Ising model on the stacked triangular lattice, with J₁, J₂, J₃, Y and h

The infinite stacked triangular lattice consists of the integer points (x, y, z), with metric R² = x² + xy + y² + 2z². Each site has a spin σ = ±1, and H = Σ J σᵢσⱼ + Σ Y σᵢσⱼσₖσₗ − Σ h σᵢ, counting each pair once, with couplings labelled by symmetry class. Y acts on every image of the rhombus (0,0,0), (1,0,0), (0,1,0), (1,1,0) (3 per site).

class | R² | example | pairs per site
1 | 1 | (0,0,0) to (1,0,0) | 3
2 | 2 | (0,0,0) to (0,0,1) | 1
3 | 3 | (0,0,0) to (1,0,1), Δz = ±1 | 6

Bound the ground-state energy per site, E₀, for (J₁, J₂, J₃, Y, h) = (10, 8, −4, 1, 10), (3, 1, 1, 1, 1) and (4, 4, 3, 1, 73).

With spatial averages M = ⟨σ⟩, C = ⟨σᵢσⱼ⟩ and U = ⟨σᵢσⱼσₖσₗ⟩, the energy per site is E = 3J₁C₁ + J₂C₂ + 6J₃C₃ + 3YU − hM. An inequality that holds in every state of a small cluster can be averaged over all the cluster's symmetry images. That makes it a linear constraint on these moments in any configuration, periodic or not. Below, a, b, c, … are the values on a cluster's sites, in order, and brackets give the classes of their pairs. Each step adds a constraint that the last optimum violates, and minimizes E again. The steps were picked from a wider search, with the final certificate known.

For (10, 8, −4, 1, 10), E = −10M + 30C₁ + 8C₂ − 24C₃ + 3U. Term by term, E ≥ −75 at the moments (M, C₁, C₂, C₃, U) = (1, −1, −1, 1, −1).
On the pair a (0,0,0), b (0,0,1) [in class 2], L₁ = ⟨(1−a)(1−b)⟩ = 1 − 2M + C₂ ≥ 0. It was −2 at the last optimum; now linear programming gives E ≥ −65 at (0, −1, −1, 1, −1).
On the triangle a (0,0,0), b (0,1,0), c (1,0,1) [ab in class 1; ac, bc in 3], ⟨(a+b−c)²⟩ = 3 + 2C₁ − 4C₃ ≥ 1, as the sum is odd, so L₂ = 1 + C₁ − 2C₃ ≥ 0. It was −2; now E ≥ −41 at (0, −1, −1, 0, −1).
On (0,0,0), (1,0,0), (0,1,0) [all pairs in class 1], (a+b+c)² ≥ 1 gives L₃ = 1 + 3C₁ ≥ 0. It was −2; now E ≥ −29 at (0, −1/3, −1, 1/3, −1).
On the rhombus a (0,0,0), b (1,0,0), c (0,1,0), d (1,1,0), add these lines, whose means follow the arrows:
  ab + ac + bd + cd → 4C₁
  2abcd → 2U
Over 2⁴ states the least sum is −2, so L₄ = 1 + 2C₁ + U ≥ 0. It was −2/3; now E ≥ −27 at (0, −1/3, −1, 1/3, −1/3).
The certificate is E + 27 = 5L₁ + 12L₂ + 4L₃ + 3L₄ + 3(1 + C₂), in which no term is negative. From above, a search of periodic cells suggests σ = −1 only where 2x − 2y + 3z ≡ 0, 1, 2 mod 6 (6-site cell). Per cell 12 of 18, 6 of 6 and 12 of 36 pairs are antiparallel, which matches the optimum, so E₀ = −27.
Relative to the ordering energy (a uniformly random configuration’s energy minus this one’s), 27, the gap went 178%, 141%, 52%, 7.4%, 0, and dropping one constraint reopens it to 37% (L₁), 59% (L₂), 30% (L₃) or 7.4% (L₄). For general couplings the multipliers are h/2 on L₁, −3J₃ on L₂, J₁ + J₃ − 2Y on L₃, 3Y on L₄ and (2J₂ − h)/2 on (1 + C₂). Varying h alone, the proof holds for 0 ≤ h ≤ 16. Above 16 the structure is beaten by σ = −1 only where x − y − z ≡ 0 mod 3 (3-site cell), with moments (1/3, −1/3, −1/3, 1/3, −1/3).

For (3, 1, 1, 1, 1), E = −M + 9C₁ + C₂ + 6C₃ + 3U. With L₁ to L₄, E ≥ −11 at (0, −1/3, −1, −1, −1/3).
On the sites of L₂, (a+b+c)² ≥ 1 gives L₅ = 1 + C₁ + 2C₃ ≥ 0. It was −4/3; now E ≥ −7 at (0, −1/3, −1, −1/3, −1/3).
On (0,0,0), (1,0,0), (0,0,1) [ab in 1; ac in 2; bc in 3], (a+b+c)² ≥ 1 gives L₆ = 1 + C₁ + C₂ + C₃ ≥ 0. It was −2/3; now E ≥ −27/4 at (1/4, 0, −1/2, −1/2, −1).
On a (0,0,0), b (1,0,0), c (0,1,0), d (0,0,1), e (1,0,1) [ab, ac, bc, de in 1; ad, be in 2; ae, bd, cd, ce in 3], ⟨(a+b+c+d+e)²⟩ = 5 + 8C₁ + 4C₂ + 8C₃ ≥ 1, so L₇ = 1 + 2C₁ + C₂ + 2C₃ ≥ 0. It was −1/2; now E ≥ −13/2 at (1/2, 0, 0, −1/2, −1).
On a (0,0,0), b (1,0,0), c (0,1,0), d (0,0,1), e (1,0,1), f (0,1,1) [ab, ac, bc, de, df, ef in 1; ad, be, cf in 2; ae, af, bd, bf, cd, ce in 3], ⟨(a+b+c+d+e+f−1)²⟩ = 7 − 12M + 12C₁ + 6C₂ + 12C₃ ≥ 1, so L₈ = 1 − 2M + 2C₁ + C₂ + 2C₃ ≥ 0. It was −1; now E ≥ −6 at (0, 0, 0, −1/2, −1).
On a (0,0,0), b (1,0,0), c (0,1,0), d (1,1,0), e (1,0,1), f (0,1,1), add:
  2ef + ab + ac + bd + cd − 2bc → 4C₁
  2(ae + af + bf + ce + de + df) → 12C₃
  2abcd → 2U
Over 2⁶ states the least sum is −6, so L₉ = 3 + 2C₁ + 6C₃ + U ≥ 0. It was −1; now E ≥ −17/3 at (0, −1/3, 1/3, −1/3, −1/3).
The certificate is E + 17/3 = (1/3)L₃ + (7/3)L₄ + (1/2)L₇ + (1/2)L₈ + (2/3)L₉. Take σ = −1 only where 2x − 2y + 3z ≡ 0, 1, 4 mod 6 (6-site cell). Per cell 12 of 18, 2 of 6 and 24 of 36 pairs are antiparallel, which matches the optimum, so E₀ = −17/3.
Relative to the ordering energy, 17/3, the gap went 94%, 24%, 19%, 15%, 5.9%, 0, and dropping one constraint reopens it to 27% (L₄), 5.9% (L₇), 12% (L₈) or 5.9% (L₉). Dropping just L₃ costs nothing. For general couplings the multipliers are (3J₁ − 2J₂ − 6Y)/3 on L₃, (J₂ − 3J₃ + 9Y)/3 on L₄, (2J₂ − h)/2 on L₇, h/2 on L₈ and (3J₃ − J₂)/3 on L₉. Varying h alone, the proof holds for 0 ≤ h ≤ 2. Above 2 the structure is beaten by σ = −1 only where x − y ≡ 0 mod 3 (3-site cell), with moments (1/3, −1/3, 1, −1/3, −1/3).

For (4, 4, 3, 1, 73), E = −73M + 12C₁ + 4C₂ + 18C₃ + 3U. With L₁ to L₉, E ≥ −75 at (1, 1/2, 1, −1/2, −1).
On (0,0,0), (1,0,1) [in class 3], L₁₀ = ⟨(1−a)(1−b)⟩ = 1 − 2M + C₃ ≥ 0. It was −3/2; now E ≥ −187/4 at (3/4, 0, 1/2, 1/2, −1).
On (0,0,0), (1,0,0) [in class 1], L₁₁ = ⟨(1−a)(1−b)⟩ = 1 − 2M + C₁ ≥ 0. It was −1/2; now E ≥ −42 at (1, 1, 1, 1, −1).
On the sites of L₄, add:
  −(ab + ac + bd + cd) → −4C₁
  2abcd → 2U
Over 2⁴ states the least sum is −2, so L₁₂ = 1 − 2C₁ + U ≥ 0. It was −2; now E ≥ −79/2 at (1/2, 0, 0, 0, −1).
On the sites of L₇, ⟨(a+b+c+d+e−2)²⟩ = 9 − 20M + 8C₁ + 4C₂ + 8C₃ ≥ 1, so L₁₃ = 2 − 5M + 2C₁ + C₂ + 2C₃ ≥ 0. It was −1/2; now E ≥ −194/5 at (3/5, 1/5, 1/5, 1/5, −3/5).
On the sites of L₈, ⟨(a+b+c+d+e+f−3)²⟩ = 15 − 36M + 12C₁ + 6C₂ + 12C₃ ≥ 1, so L₁₄ = 7 − 18M + 6C₁ + 3C₂ + 6C₃ ≥ 0. It was −4/5; now E ≥ −115/3 at (2/3, 1/3, 1/3, 1/3, −1/3).
On a (1,−1,0), b (2,−1,0), c (0,0,0), d (1,0,0), e (2,0,0), f (0,1,0), g (1,1,0), k (0,0,1), l (1,0,1), m (2,0,1), o (0,1,1), p (1,1,1), add:
  −5(k + m) − 8(c + d + e + f + g) − 10(l + o + p) → −80M
  −(ad + bd + cf + df + dg + eg) − 2ab → −8C₁
  2(ck + dl + em + fo + gp) → 10C₂
  2(ak + bm + cl + co + do + dp + el + ep + fk + fl + fp + gl + gm + go) + dk + dm → 30C₃
  af + bg − (ae + bc) → 0, in a further class 3′, with R² = 3
  2ce − 2km → 0, in a further class 4, with R² = 4
  2(cp + eo) − 2(am + bk) → 0, in a further class 5, with R² = 5
  2(cdfg + defg + klop + lmop) + abcd + abde + acdf + bdeg → 12U
Over 2¹² states the least sum is −44, so L₁₅ = 22 − 40M − 4C₁ + 5C₂ + 15C₃ + 6U ≥ 0. It was −4/3; now E ≥ −151/4 at (3/4, 1/2, 1/2, 1/2, 0).
The certificate is E + 151/4 = (29/16)L₁ + (183/16)L₁₀ + (29/2)L₁₁ + (3/8)L₁₂ + (7/16)L₁₅. Take σ = −1 only at (0,0,0), with periods (2,0,0), (0,2,0), (0,0,2) (8-site cell). Per cell 6 of 24, 2 of 8 and 12 of 48 pairs are antiparallel, which matches the optimum, so E₀ = −151/4.
Relative to the ordering energy, 151/4, the gap went 99%, 24%, 11%, 4.6%, 2.8%, 1.5%, 0, and dropping one constraint reopens it to 4.2% (L₁), 12% (L₁₀), 15% (L₁₁), 0.66% (L₁₂) or 1.5% (L₁₅). As C₁ = 1/2 − (5/8)L₁ − (15/8)L₁₀ − (3/4)L₁₂ + (1/8)L₁₅, any configuration within ε of E₀ has 1/2 − 2ε ≤ C₁ ≤ 1/2 + (2/7)ε.

The searches whose results were kept took 2 s.